The one-dimensional soft-Coulomb model of [He–H–He]⁺

Four electrons on a continuous line repel by w(r) = 1/√(r² + 0.25), in atomic units. Fixed nuclei of charges 2, 1 and 2 at x = −2.5, 0 and 2.5 attract each with v(x) = −2/√((x + 2.5)² + 0.25) − 1/√(x² + 0.25) − 2/√((x − 2.5)² + 0.25). E is the lowest triplet. Nuclear repulsion is not included.

Bounds, including those on v, orbital energies and Onsager's cost, are rounded outwards (lower ones down, upper ones up). Gaps and the percentage recovered come from the printed numbers.

Cutting the line at ±9 with Neumann conditions can only lower E, and v ≥ −0.592 outside. With one, two, three or four electrons out there, their repulsion dropped and the rest bounded as below, the energy is at least −8.961 − 0.592 = −9.553, −6.814 − 2 × 0.592 = −7.998, −3.526 − 3 × 0.592 = −5.302 or −4 × 0.592 = −2.368. So a lower bound for |x| < 9 holds on the whole line, up to −9.553.

At the nuclei, v(0) = −2/√6.5 − 2 − 2/√6.5 = −3.569 and v(2.5) = −2/√25.25 − 1/√6.5 − 4 = −4.790. Inside the cuts, orbitals 1 to 7 have energies of at least −3.526, −3.507, −2.783, −2.013, −1.627, −1.200, −0.917. Dropping w gives E ≥ −2 × 3.526 − 3.507 − 2.783 = −13.342.

Onsager: w is positive definite, so the four electrons with countercharges 1.1, 0.8 and 1.1 at −2.5, 0 and 2.5 have energy ≥ 0, self-terms included. In place of their repulsion, v becomes −0.9/√((x + 2.5)² + 0.25) − 0.2/√(x² + 0.25) − 0.9/√((x − 2.5)² + 0.25), at a cost of ½(4 + 1.1² + 0.8² + 1.1²)w(0) + 1.76w(2.5) + 1.21w(5) ≤ 7.992. The new levels inside the cuts give E ≥ −2 × 1.333 − 1.296 − 0.743 − 7.992 = −12.697, recovering 21% of w's effect (about 3.07).

A preliminary trial state gives E ≤ −10.25. Bazley's inequality w ≥ P[P(w + c)⁻¹P]⁻¹P − c holds for any projection P and shift c > 0. If P keeps the orbital products with energy under the cutoff −10.25 + 6c, all others stay at or above −10.25, and a finite matrix gives the bound. Projected singly, the pairs in the orbitals (1,1,2,3), even or odd under exchange, would trade means for harmonic means:
pair | number | ⟨w⟩ | 1/⟨1/(w + 0.1)⟩ − 0.1
(1,1) even | 1 | 0.761 | 0.403
(1,2) odd | 1.5 | 0.774 − 0.551 ≈ 0.223 | 0.215
(1,2) even | 0.5 | 0.774 + 0.551 ≈ 1.325 | 1.121
(1,3) odd | 1.5 | 0.539 − 0.089 ≈ 0.450 | 0.398
(1,3) even | 0.5 | 0.539 + 0.089 ≈ 0.628 | 0.449
(2,3) odd | 1 | 0.507 − 0.054 ≈ 0.453 | 0.388
First order is about −13.342 + 0.761 + 1.5 × 0.223 + 0.5 × 1.325 + 1.5 × 0.450 + 0.5 × 0.628 + 0.453 ≈ −10.142. The cutoff −9.65 keeps 118 triplets and gives −10.344. The best trial state's main configurations in the first eight orbitals have these uncertified weights.
orbitals | energy | in that matrix's lowest state | in the best trial state
(1,1,2,3) | −2 × 3.526 − 3.507 − 2.783 = −13.342 | 0.9386 | 0.9280
(1,2,2,4) | −3.526 − 2 × 3.507 − 2.013 = −12.553 | 0.0279 | 0.0272
(1,2,3,5) | −3.526 − 3.507 − 2.783 − 1.627 = −11.443 | 0.0153 | 0.0183
(1,1,3,4) | −2 × 3.526 − 2.783 − 2.013 = −11.848 | 0.0055 | 0.0054
(1,1,3,6) | −2 × 3.526 − 2.783 − 1.200 = −11.035 | 0.0017 | 0.0025
(1,2,3,7) | −3.526 − 3.507 − 2.783 − 0.917 = −10.733 | 0.0010 | 0.0019
(2,3,4,4) | −3.507 − 2.783 − 2 × 2.013 = −10.316 | 0.0008 | 0.0017
all others | – | 0.0092 | 0.0150

Rayleigh–Ritz with walls at ±9 gives upper bounds, and gaps are relative to w's effect, 3.07.
c | cutoff | Neumann states | lower | upper | gap | time
0.1 | −9.65 | 118 | −10.344 | −10.255 | 2.9% | 80 ms
0.3 | −8.45 | 312 | −10.311 | −10.263 | 1.6% | 0.15 s
0.7 | −6.05 | 1373 | −10.287 | −10.269 | 0.59% | 1.3 s
With fewer states, Neumann cuts at ±4 give −10.441 inside but only −10.868 outside, and walls there give −10.097. Neumann cuts at ±6 give −10.310 inside and −9.923 outside, and walls there give −10.263. Altogether −10.287 ≤ E ≤ −10.269.

Moving the three nuclei gives:
spacings | nuclear repulsion | that plus E
1.5, 1.5 | 4w(1.5) + 4w(3) = 3.8450 | [−7.826, −7.794]
2, 2 | 4w(2) + 4w(4) = 2.9326 | [−7.908, −7.879]
2.5, 2.5 | 4w(2.5) + 4w(5) = 2.36496 | [−7.923, −7.904]
3, 3 | 4w(3) + 4w(6) = 1.9796 | [−7.949, −7.901]
4, 4 | 4w(4) + 4w(8) = 1.4913 | [−7.946, −7.896]